Five quantum particles joined as a network of 8 bonds: bounds from springs

Five distinguishable particles of mass 1, except that numbers 4 and 5 have mass 2, move in the three-dimensional continuum at zero total momentum. They are bonded along 12, 14, 15, 24, 25, 34, 35, 45, and H = Σpᵢ²/2mᵢ + Σ_bonds v(r), with ħ = 1. Bound the ground-state energy E for v = −1/√r and v = r⁶.

Bounds are rounded outwards (lower ones down, upper ones up), and the constants in their formulas in the safe direction; error margins can move even an exact value by one in its last digit. Percentages come from the printed numbers.

If the kinetic energy is at least Σap², with each p conjugate to its bond, then E is at least the sum of the lowest levels e(a) of ap² + v. The naive split divides each particle's 1/2m equally among its bonds. Any springs kr²/2 on the bonds give a split that wastes nothing: if their ground state has ⟨r²⟩ = (3/2)D on a bond, then a = kD²/2 and p = Σₗ⟨rₗ·r⟩pₗ/⟨r²⟩ (optimized Hall–Post). In the tables D, a and e are rounded down in turn, and sums count each bond of a row. For k = 1 the normal modes' z = ω² solve (z − 2)(2z − 5)(2z − 7)(z − 4) = 0, and are 2, 2.50, 3.50, 4, so Σω = ΣD ≈ 6.866.
bonds | naive a | D | a
12 | 1/6 + 1/6 = 1/3 | 0.99999 | 0.49999
14, 15, 24, 25 | 1/6 + 1/16 = 11/48 | 0.83776 | 0.35092
34, 35 | 1/4 + 1/16 = 5/16 | 0.94132 | 0.44304
45 | 1/16 + 1/16 = 1/8 | 0.63245 | 0.19999

For v = −1/√r, scaling gives e(a) ≥ −0.438042/a^(1/3). The best springs obey k ∝ 1/D^(5/4), solved by iteration (0.04 s) and rounded.
bond | naive e | e at k = 1 | tuned k | D | a | e
12 | −0.6318 | −0.5520 | 0.46 | 1.3608 | 0.4259 | −0.5823
14 (×4) | −0.7159 | −0.6211 | 0.62 | 1.0697 | 0.3547 | −0.6189
34 (×2) | −0.6456 | −0.5747 | 0.48 | 1.3124 | 0.4133 | −0.5881
45 | −0.8761 | −0.7491 | 1 | 0.7332 | 0.2687 | −0.6789
Summing over bonds gives E ≥ −5.6627 (naive), −4.9349 (k = 1) and −4.9130 (tuned k). Parabolas α + 0.116 kr²/2 that touch v lie above it, so envelope theory gives Σα + (3/2)Σω ≤ −6.7367 + 7.9082 × √0.116, and E ≤ −4.0432. A Gaussian with variances sD has ⟨H⟩ ≤ 1.9771/s − 6.7154/s^(1/4), so E ≤ −4.7693 at s = 1.24. Write it as exp(−ρ²/4s). Any function of this hyperradius ρ sees at most −0.65904∇² − 12.163/√ρ in 12 dimensions, the operator that reproduces those terms, so E ≤ −4.8078. A sum of 50 Gaussians reaches −4.8523 (8.0 s).
Thus −4.9130 ≤ E ≤ −4.8523. Relative to the best upper bound, the three splits fall short by 17%, 1.7% and 1.3%, and the envelope misses by 17%. Tuning the springs closes 27% of the gap left at k = 1.

For v = r⁶, scaling gives e(a) ≥ 4.33859 a^(3/4). The best springs obey k ∝ D², solved by iteration (0.04 s) and rounded.
bond | naive e | e at k = 1 | tuned k | D | a | e
12 | 1.903 | 2.5797 | 1 | 1.05703 | 0.55865 | 2.8035
14 (×4) | 1.437 | 1.9781 | 0.79 | 0.93608 | 0.34611 | 1.9577
34 (×2) | 1.813 | 2.3560 | 0.91 | 1.01025 | 0.46437 | 2.4406
45 | 0.912 | 1.2974 | 0.51 | 0.75485 | 0.14529 | 1.0209
Summing over bonds gives E ≥ 12.189 (naive), 16.5015 (k = 1) and 16.5364 (tuned k). Parabolas α + 3.88 kr²/2 that touch v lie below it, so envelope theory gives Σα + (3/2)Σω ≥ −6.146 + 9.358 × √3.88, and E ≥ 12.287. A Gaussian with variances sD has ⟨H⟩ ≤ 2.3396/s + 730.21 s³, so E ≤ 17.256 at s = 0.181. Functions of its hyperradius see at most −0.77987∇² + 0.27166 ρ⁶ in 12 dimensions, so E ≤ 16.965. A sum of 50 Gaussians reaches 16.766 (1.7 s).
Thus 16.5364 ≤ E ≤ 16.766. Relative to the best upper bound, the three splits fall short by 27%, 1.6% and 1.4%, and the envelope misses by 27%. Tuning the springs closes 13% of the gap left at k = 1.